Weighted cluster bounds for the attractive Hubbard model on the checkerboard lattice at n = 1

Spin-½ electrons move on an infinite two-dimensional lattice with sites A and B in each cell. Each cell's bonds, with the far end's cell offset in brackets, are of two types:
  α (sides): A–B, A–B(1,0), B–A(0,1), A–B(1,−1)
  β (diagonals): A–A(1,0), B–B(0,1)
Each site has six bonds.

  H = −Σ_bonds t T_ij + Σ_sites U d_i,

with T_ij = Σ_σ (c†_iσ c_jσ + h.c.), n_i = n_i↑ + n_i↓ and d_i = n_i↑ n_i↓. Here t = 1 and U = −8. There is n = 1 electron per site, and e is the ground-state energy per site. How well do clusters of 2 to 8 sites, and stars, bound e from below?

Bounds are rounded outwards (lower ones down, upper ones up), and levels are rounded down unless marked “about”. Unless stated otherwise, gaps and percentages come from the printed numbers.

Single bonds. Sharing each site's terms equally among its bonds writes H as a sum of two-site operators h.
  α, 4 per cell: h = −T_12 − (4/3)(d_1 + d_2). Its covalent and even ionic singlets form [[0, −2], [−2, −4/3]]. With N = 0 to 4 electrons the lowest levels are 0, −1, −2/3 − (2/3)√10 ≥ −2.7749, −7/3 and −8/3.
  β, 2 per cell: the same h as α.
The minima add, so e ≥ [4 × (−2.7749) + 2 × (−2.7749)]/2 = −8.3247.

Stars. Give each site its own terms, with μ = −4, and half of each of its bonds. Its neighbours then enter through a single orbital 2, with hopping ½√(Σt²).
  Σt² = 6 × 1², so h = −√1.5 T_12 − 8 d_1 + 4 n_1, with lowest levels 0, 2 − 0.5√22 ≥ −0.3453, 2 − √10 ≥ −1.1623, 2 − 0.5√22 ≥ −0.3453 and 0 for N = 0 to 4.
So e ≥ [2 × (−1.1623) − 4 × 2]/2 = −5.1623.

Upper bounds come from trial states. Uncorrelated sites, filled at random so as to minimize just the on-site terms, have energy −4. A BCS state (on-site pair amplitudes up to 0.42) gives e ≤ −4.6801. Separate strips holding 7/9 of the bonds, in matrix-product states of bond dimension 50, give e ≤ −4.5911. A gap is the distance from a lower bound to −4.6801, relative to the energy −4 + 4.6801 = 0.6801 gained over the uncorrelated sites.

Anderson's clusters. Averaging a ground state over the lattice's symmetries keeps its energy and gives equivalent terms equal means. All sites are equivalent. So if a cluster operator h has the same total coefficient, for each type of term, as one cell of H − μ Σ n_i, then 2e − 2μ = ⟨h⟩, which is at least the lowest level λ of h over all sectors of particle number and Sᶻ. Each bound has its own best μ, and a cluster's means refer to a mixture of the lowest states of h with the right density. The table gives the lower bound on e when each total is shared equally, and when the shares are optimized. Sites are named by position, so B10 is site B of cell (1,0).
row | sites | shape | bonds | largest sector | equal weights | optimized | gap | seconds
(a) | A01 B10 A11 | triangle | 2α 1β | 9 | −5.9241 | −5.9241 | 183% | <0.1
(b) | A01 B10 A11 B11 | complete graph | 4α 2β | 36 | −5.2361 | −5.2361 | 82% | <0.1
(c) | A01 B01 B10 A11 B11 | four triangles, one dangling site | 5α 2β | 100 | −5.5095 | −5.1751 | 73% | 0.2
(d) | A01 B01 A02 B10 A11 B11 | four triangles, 4-ring | 7α 2β | 400 | −5.5808 | −5.1482 | 69% | 0.6
(e) | A01 A02 B10 A11 B11 A12 | five triangles | 6α 3β | 400 | −5.3710 | −5.1345 | 67% | 0.6
(f) | A01 A02 B10 A11 B11 A12 B12 | eight triangles | 8α 4β | 1225 | −5.1581 | −5.0164 | 49% | 1
(g) | A01 B01 A02 B10 A11 B11 A12 B12 | eight triangles, 4-ring | 10α 4β | 4900 | −5.2480 | −4.9967 | 47% | 11
With equal weights (c), (d), (e) and (g) each lose to some smaller cluster. Optimized, (d) with 6 sites beats every equal-weight row.

Number the sites as listed, from 1. Row (c) has bonds α 12 13 15 34 45, β 14 35. Its optimized weights, at μ = −3.01, round to
  h = −0.38 T_12 − 2.12(T_13 + T_15)/2 − 1.5(T_34 + T_45)/2 − 1.22 T_14 − 0.78 T_35 − 8.48 d_1 + 0.07 d_2 − 4.92(d_3 + d_5)/2 − 2.67 d_4 + 3.67 n_1 − 0.02 n_2 + 1.52(n_3 + n_5)/2 + 0.85 n_4.
With 0, 1, 2, … electrons the lowest levels are about 0.00, −1.47, −4.19, −4.24, −4.332, −4.332, −4.329, −4.26, −4.23, −4.05, −3.96. The proved minimum gives e ≥ [−4.3319 − 3.01 × 2]/2 ≥ −5.1760. A separate certificate, not shown, has less rounded coefficients, and its own minimum over all particle numbers gives −5.1751.

Row (d) has bonds α 12 14 16 23 36 45 56, β 15 46. Its optimized weights, at μ = −3.07, round to
  h = −0.52(T_12 + T_36)/2 − 1.74(T_14 + T_56)/2 − 1.09 T_16 − 0.65 T_45 − 2(T_15 + T_46)/2 − 11.9(d_1 + d_6)/2 + 0.08(d_2 + d_3)/2 − 4.18(d_4 + d_5)/2 + 4.95(n_1 + n_6)/2 − 0.02(n_2 + n_3)/2 + 1.21(n_4 + n_5)/2.
The levels are about 0.00, −1.35, −3.98, −4.03, −4.145, −4.156, −4.158, −4.149, −4.131, −4.02, −3.98, −3.78, −3.72. The proved minimum gives e ≥ [−4.1576 − 3.07 × 2]/2 = −5.1488. A separate certificate with less rounded coefficients gives −5.1482.

Row (e) has bonds α 13 15 25 34 45 56, β 14 26 35. Its optimized weights, at μ = −3.09, round to
  h = −1.36(T_13 + T_34)/2 − 1.97(T_15 + T_45)/2 − 0.67(T_25 + T_56)/2 − 0.71 T_14 − 1.29 T_35 − 4.15(d_1 + d_4)/2 − 2.75 d_3 − 9.1 d_5 + 1.26(n_1 + n_4)/2 − 0.01(n_2 + n_6)/2 + 0.93 n_3 + 4 n_5.
The levels are about 0.00, −1.34, −3.88, −3.94, −4.088, −4.093, −4.098, −4.090, −4.095, −3.97, −3.97, −3.69, −3.64. The proved minimum gives e ≥ [−4.0981 − 3.09 × 2]/2 ≥ −5.1391. A separate certificate with less rounded coefficients gives −5.1345.

Row (f) has bonds α 13 15 25 27 34 45 56 67, β 14 26 35 57. In its certificate, at μ = −3.13, h is the sum over rows of the coefficient times the average of the operators.
operators | equal share | mean at equal shares (uncertified) | optimized coefficient, rounded
T_ij on α bonds, total −4:
  T_13, T_27, T_34, T_67 | 1/2 | 0.59 | −1.16
  T_15, T_25, T_45, T_56 | 1/2 | 0.60 | −2.84
T_ij on β bonds, total −2:
  T_14, T_26 | 1/2 | 0.59 | −0.58
  T_35, T_57 | 1/2 | 0.60 | −1.42
d_i, total −16:
  d_1, d_2, d_4, d_6 | 4/7 | 0.46 | −3.58
  d_3, d_7 | 2/7 | 0.46 | −1.79
  d_5 | 1/7 | 0.18 | −10.63
n_i, total 6.26:
  n_1, n_2, n_4, n_6 | 4/7 | 1.07 | 1
  n_3, n_7 | 2/7 | 1.07 | 0.5
  n_5 | 1/7 | 0.60 | 4.76
The levels are about 0.00, −0.87, −2.69, −3.10, −3.739, −3.47, −3.772, −3.47, −3.774, −3.44, −3.751, −3.39, −3.70, −3.13, −3.48. The proved minimum gives e ≥ [−3.7742 − 3.13 × 2]/2 = −5.0171. A separate certificate with less rounded coefficients gives −5.0164. Equal weights let ⟨n_3⟩ exceed ⟨n_5⟩ by 0.47, and the optimum brings both to about 1.00.

Reweighting (f) gains 0.1417, or 30% of its gap at equal weights. By the unrounded bounds of separate runs, reweighting only d_i gives 23% of that gain, only n_i gives 18% and only T_ij gives under 1%. Reweighting all but d_i gives 19%, all but n_i gives 29% and all but T_ij gives 33%.

The gap 0.3363 of (f) splits among the terms of H by the difference of their uncertified means:
term | coefficient per site | mean in the bound | in the best trial state | part of the gap
T_ij on α bonds | −2 | 0.55865 | 0.41349 | 0.290
T_ij on β bonds | −1 | 0.55864 | 0.42168 | 0.137
d_i | −8 | 0.41755 | 0.42894 | −0.091

Result: −4.9967 ≤ e ≤ −4.6801, a gap of 47%. The lower bound comes from row (g), by a separate certificate that is not shown.